One hole at infinite repulsion on a graph of seven sites and twelve bonds

Six electrons, at most one to a site, move with the hopping T for each spin, whose one-particle matrix is also called T. For this Hamiltonian H, enclose the lowest eigenvalue E₀, and compare it with the fully polarized states, for
  (a) T = (c₁†c₂ + 2c₂†c₃ + c₂†c₄ + c₂†c₅ + 2c₂†c₆ + c₂†c₇ + c₃†c₆ + 2c₃†c₇ + c₄†c₆ + c₄†c₇ + c₅†c₆ + c₅†c₇ + h.c.)
  (b) T = −(c₁†c₂ + 2c₂†c₃ + 2c₂†c₄ + 2c₂†c₅ + 2c₂†c₆ + 2c₂†c₇ + c₃†c₆ + c₃†c₇ + c₄†c₆ + c₄†c₇ + c₅†c₆ + c₅†c₇ + h.c.)
  (c) T = −(3c₁†c₂ + c₂†c₃ + c₂†c₄ + c₂†c₅ + c₂†c₆ + c₂†c₇ + c₃†c₆ + c₃†c₇ + c₄†c₆ + c₄†c₇ + c₅†c₆ + c₅†c₇ + h.c.)
  (d) T = (3c₁†c₂ + 2c₂†c₃ + 2c₂†c₄ + 2c₂†c₅ + 2c₂†c₆ + 2c₂†c₇ + 3c₃†c₆ + 3c₃†c₇ + 3c₄†c₆ + 3c₄†c₇ + 3c₅†c₆ + 3c₅†c₇ + h.c.)

Bounds are rounded outwards (lower ones down, upper ones up). Percentages come from the rounded numbers as printed.

(a) Split a state by the hole's site. Each hop maps one part unitarily onto another, so by Cauchy–Schwarz the energy is at least that of one particle whose amplitudes are the parts' norms, with every hopping negative (Nagaoka). For a positive vector, the least ratio of image to vector bounds that matrix from below. The negative hoppings map (5, 24, 20, 12, 12, 18, 18) to (−24, −123, −102, −60, −60, −92, −88), so E₀ ≥ −41/8 = −5.125.

Among polarized electrons the hole moves with −T. Here −T already has only negative hoppings, so a polarized state is a ground state. The amplitudes (2, 8, 7, 4, 4, 6, 6) go to (−8, −42, −34, −20, −20, −31, −30), and ⟨H⟩ = −1116/221 ≤ −5.0497.

Hence −5.125 ≤ E₀ ≤ −5.0497, a gap of 1.5% of the trial energy's depth below the spectrum's mean (at 0). Numerically (uncertified) E₀ ≈ −5.0567, so the lower bound has 91% of the slack.

(b) The negative hoppings map (2, 11, 6, 6, 6, 7, 7) to (−11, −66, −36, −36, −36, −40, −40), so E₀ ≥ −6.

For the hole's amplitudes x in a polarized state, xᵀ(4 − T)x = (1/4)(4x₁ + x₂)² + (1/4)(2x₂ + 4x₃ + x₆ + x₇)² + (1/4)(2x₂ + 4x₄ + x₆ + x₇)² + (1/4)(2x₂ + 4x₅ + x₆ + x₇)² + (1/12)(3x₂ + 2x₆ + 2x₇)² + (1/420)(35x₆ − 13x₇)² + (88/35)x₇², so no polarized state lies below −4.

Pair the electrons instead, in singlets (i,j) = (c†ᵢ↑c†ⱼ↓ + c†ⱼ↑c†ᵢ↓)/√2, and add up one pairing for each site of the hole:
hole | singlets | amplitude a
1 | (2,3)(4,6)(5,7) | 1
2 | (1,3)(4,6)(5,7) | 6
3 | (1,2)(4,6)(5,7) | 2
4 | (1,3)(2,6)(5,7) | 3
5 | (1,3)(2,7)(4,6) | 3
6 | (1,3)(2,4)(5,7) | 3
7 | (1,3)(2,5)(4,6) | 3
A hop moves one end of a singlet, and each loop of 2k sites by which two pairings differ gives their overlap a factor (−½)ᵏ⁻¹. The hops have the overlaps 1 on 1–2, 2–3, 2–4, 2–5, 2–6, 2–7, 4–6, 5–7; −1/2 on 3–6, 3–7, 4–7, 5–6. So ⟨H⟩ = −2Σ |Tᵢⱼ|·overlap·aᵢaⱼ/Σ aᵢ² = −2(6 + 24 + 36 + 36 + 36 + 36 − 3 − 3 + 9 − 9/2 − 9/2 + 9)/77 = −354/77 ≤ −4.5974, and no ground state is fully polarized.

Hence −6 ≤ E₀ ≤ −4.5974, a gap of 31% of the trial energy's depth below the spectrum's mean (at 0). Numerically E₀ ≈ −5.0462, so the lower bound has 68% of the slack.

(c) The negative hoppings map (10, 15, 7, 7, 7, 8, 8) to (−45, −67, −31, −31, −31, −36, −36), so E₀ ≥ −9/2 = −4.5.

For the hole's amplitudes x in a polarized state, xᵀ(7/2 − T)x = (1/14)(7x₁ + 6x₂)² + (1/14)(2x₂ + 7x₃ + 2x₆ + 2x₇)² + (1/14)(2x₂ + 7x₄ + 2x₆ + 2x₇)² + (1/70)(5x₂ + 14x₅ + 6x₆ + 6x₇)² + (1/70)(7x₅ − 2x₆ − 2x₇)² + (1/462)(33x₆ − 16x₇)² + (119/66)x₇², so no polarized state lies below −7/2.

Pair the electrons instead:
hole | singlets | amplitude a
1 | (2,4)(3,6)(5,7) | 5
2 | (1,4)(3,6)(5,7) | 6
3 | (1,4)(2,6)(5,7) | 2
4 | (1,2)(3,6)(5,7) | 1
5 | (1,4)(2,7)(3,6) | 2
6 | (1,4)(2,3)(5,7) | 2
7 | (1,4)(2,5)(3,6) | 2
The hops have the overlaps 1 on 1–2, 2–3, 2–4, 2–5, 2–6, 2–7, 3–6, 5–7; −1/2 on 3–7, 4–6, 4–7, 5–6. So ⟨H⟩ = −2(90 + 12 + 6 + 12 + 12 + 12 + 4 − 2 − 1 − 1 − 2 + 4)/78 = −146/39 ≤ −3.7435, and no ground state is fully polarized.

Hence −4.5 ≤ E₀ ≤ −3.7435, a gap of 20% of the trial energy's depth below the spectrum's mean (at 0). Numerically E₀ ≈ −3.9500, so the lower bound has 73% of the slack.

(d) The negative hoppings map (7, 20, 16, 16, 16, 19, 19) to (−60, −193, −154, −154, −154, −184, −184), so E₀ ≥ −184/19 ≥ −9.6843.

Here −T already has only negative hoppings, so a polarized state is a ground state. The amplitudes (2, 6, 5, 5, 5, 6, 6) go to (−18, −60, −48, −48, −48, −57, −57), and ⟨H⟩ = −1800/187 ≤ −9.6256.

Hence −9.6843 ≤ E₀ ≤ −9.6256, a gap of 0.61% of the trial energy's depth below the spectrum's mean (at 0). Numerically E₀ ≈ −9.6288, so the lower bound has 95% of the slack.